A random-field ferromagnet on the triangular lattice, repeating every 20 sites

The infinite triangular lattice consists of the integer points (x, y), with metric R² = x² + xy + y². Spins σ = ±1 have H = −Σ J σσ′ − Σ η σ, with bonds on the pairs at R² = 1. The couplings have periods (5,0) and (0,4). Counting x from 0 along each row, the rows y = 0 to 3 of a cell are abcde, fghij, klmno, pqrst. Two letters name a bond, which may cross into the next cell. Unless listed, J = 1 and η = 0.

Sample 1: η = −1 on k; η = 1 on e, i; η = 2 on c, o; η = −3 on b; η = −4 on a; η = 4 on f, r, s; η = −5 on g, q; η = −6 on d, l, p; η = 6 on n.
Sample 2: η = 1 on s; η = −2 on p; η = 2 on c, k, t; η = −3 on f; η = 3 on r; η = −4 on m; η = 4 on a; η = −5 on d, j, n, o; η = 5 on q; η = 6 on g, h, l.
Sample 3: η = 2 on g; η = −3 on o; η = 4 on a, h, q; η = −5 on c, f; η = 5 on s, t; η = −6 on i, l.
Sample 4: η = −1 on j; η = 2 on d, q; η = −3 on m; η = 3 on o; η = −4 on h, k, l; η = 4 on b; η = 5 on n; η = 6 on c.

Bound each sample's ground-state energy per cell, E₀, over all configurations of the infinite lattice.

Per cell, E = −S + 2W, where S is the sum of the strengths |J| and |η|, and W is that sum over the broken (positive) terms. A path of bonds between opposite fields, written [a…b], must break a bond or an end's field. If such paths are weighted so that those through each term add to at most its strength, their total weight is at most W. Those tried here repeat no letter and have at most 6 terms.

Sample 1 has S = 120. Its shortest candidates have 3 terms ([ae], [af], [bc], [bf], [br], [cd], [cg], [de], [di], [ds], [ep], [fg], [fk], [ko], [qr]), and the best weights give W ≥ 11. Breaking af, bf, br, di, ds, fg, qr, c, e, k in every cell (a single letter is a field) would pay for these, but gives [ajo] no break. Allowing up to 4, 5 terms (104, 581 candidates) gives 20, 22.
The certificate puts weight 1 on [af], [ae], [br], [bc], [cg], [ds], [fg], [ko], [qr], [dts], [dcr], [fkl], [iep], [lmn], [otp], [qmr], [ajos], [bfon], [dijf], [dhin], [dejn], [ghcs]. So E₀ ≥ −120 + 2·22 = −76.
Setting σ = +1 only on n, r, s breaks br, cr, cs, ds, in, jn, mn, mr, no, os, qr, st, c, e, f, i, o, so W = 22 and E₀ = −76. The shortest paths proved 50% of W.

Sample 2 has S = 126. Its shortest candidates have 3 terms ([af], [aj], [ap], [cd], [dh], [ds], [dt], [fg], [fk], [hm], [ko], [kp], [lm], [lp], [mq], [mr], [nr], [ns], [os], [ot], [pq], [pt]), and the best weights give W ≥ 17. Breaking af, aj, cd, dh, fg, hm, lm, mq, mr, nr, k, p, s, t in every cell would pay for these, but gives [abf] no break. Allowing up to 4, 5 terms (126, 631 candidates) gives 23, 24.
The certificate puts weight 1 on [af], [ap], [aj], [cd], [ds], [dt], [dh], [fk], [hm], [lp], [lm], [mr], [mq], [nr], [aed], [cso], [fbq], [gfo], [hin], [kto], [lko], [nsr], [jepq], [jiet]. So E₀ ≥ −126 + 2·24 = −78.
Setting σ = −1 only on d, e, f, i, j, m, n, o breaks ae, af, aj, bf, cd, dh, ds, dt, ep, et, fg, fk, hi, hm, ko, lm, mq, mr, nr, ns, os, ot, p, so W = 24 and E₀ = −78. The shortest paths proved 71% of W.

Sample 3 has S = 109. Its shortest candidates have 3 terms ([af], [cg], [ch], [cs], [fg], [gl], [hi], [hl], [lq], [os], [ot]), and the best weights give W ≥ 10. Breaking af, ch, cs, hi, hl, lq, os, ot, g in every cell would pay for these, but gives [apl] no break. Allowing up to 4, 5 terms (60, 269 candidates) gives 22, 24.
The certificate puts weight 1 on [af], [ch], [cs], [fg], [gl], [hl], [hi], [lq], [ot], [os], [aji], [abf], [crs], [cdt], [cbq], [hmi], [ins], [ids], [iet], [lpt], [lmq], [lkt], [aejf], [onrq]. So E₀ ≥ −109 + 2·24 = −61.
Setting σ = +1 only on s, t breaks cs, ds, dt, et, kt, ns, os, ot, pt, rs, a, g, h, q, so W = 24 and E₀ = −61. The shortest paths proved 42% of W. A ground state can break terms with spare strength only at zero density, and here these are ap, aq, bg, br, cg, de, dh, ep, fk, fo, gh, gk, jn, jo, ko, kp, mn, mr, pq, st, f.

Sample 4 has S = 98. Its shortest candidates have 3 terms ([ch], [dh], [jn], [jo], [ko], [lq], [mn], [mq]), and the best weights give W ≥ 7. Breaking ch, dh, ko, lq, mn, mq, j in every cell would pay for these, but gives [bgl] no break. Allowing up to 4, 5 terms (56, 285 candidates) gives 15, 16.
The certificate puts weight 1 on [ch], [dh], [jn], [ko], [lq], [mq], [mn], [bgh], [cgl], [dim], [hin], [kfo], [kto], [bqpk], [brml], [bapl]. So E₀ ≥ −98 + 2·16 = −66.
Setting σ = +1 on the whole cell breaks h, j, k, l, m, so W = 16 and E₀ = −66. The shortest paths proved 44% of W.

All this took 0.3 s, with the cell's paths already listed.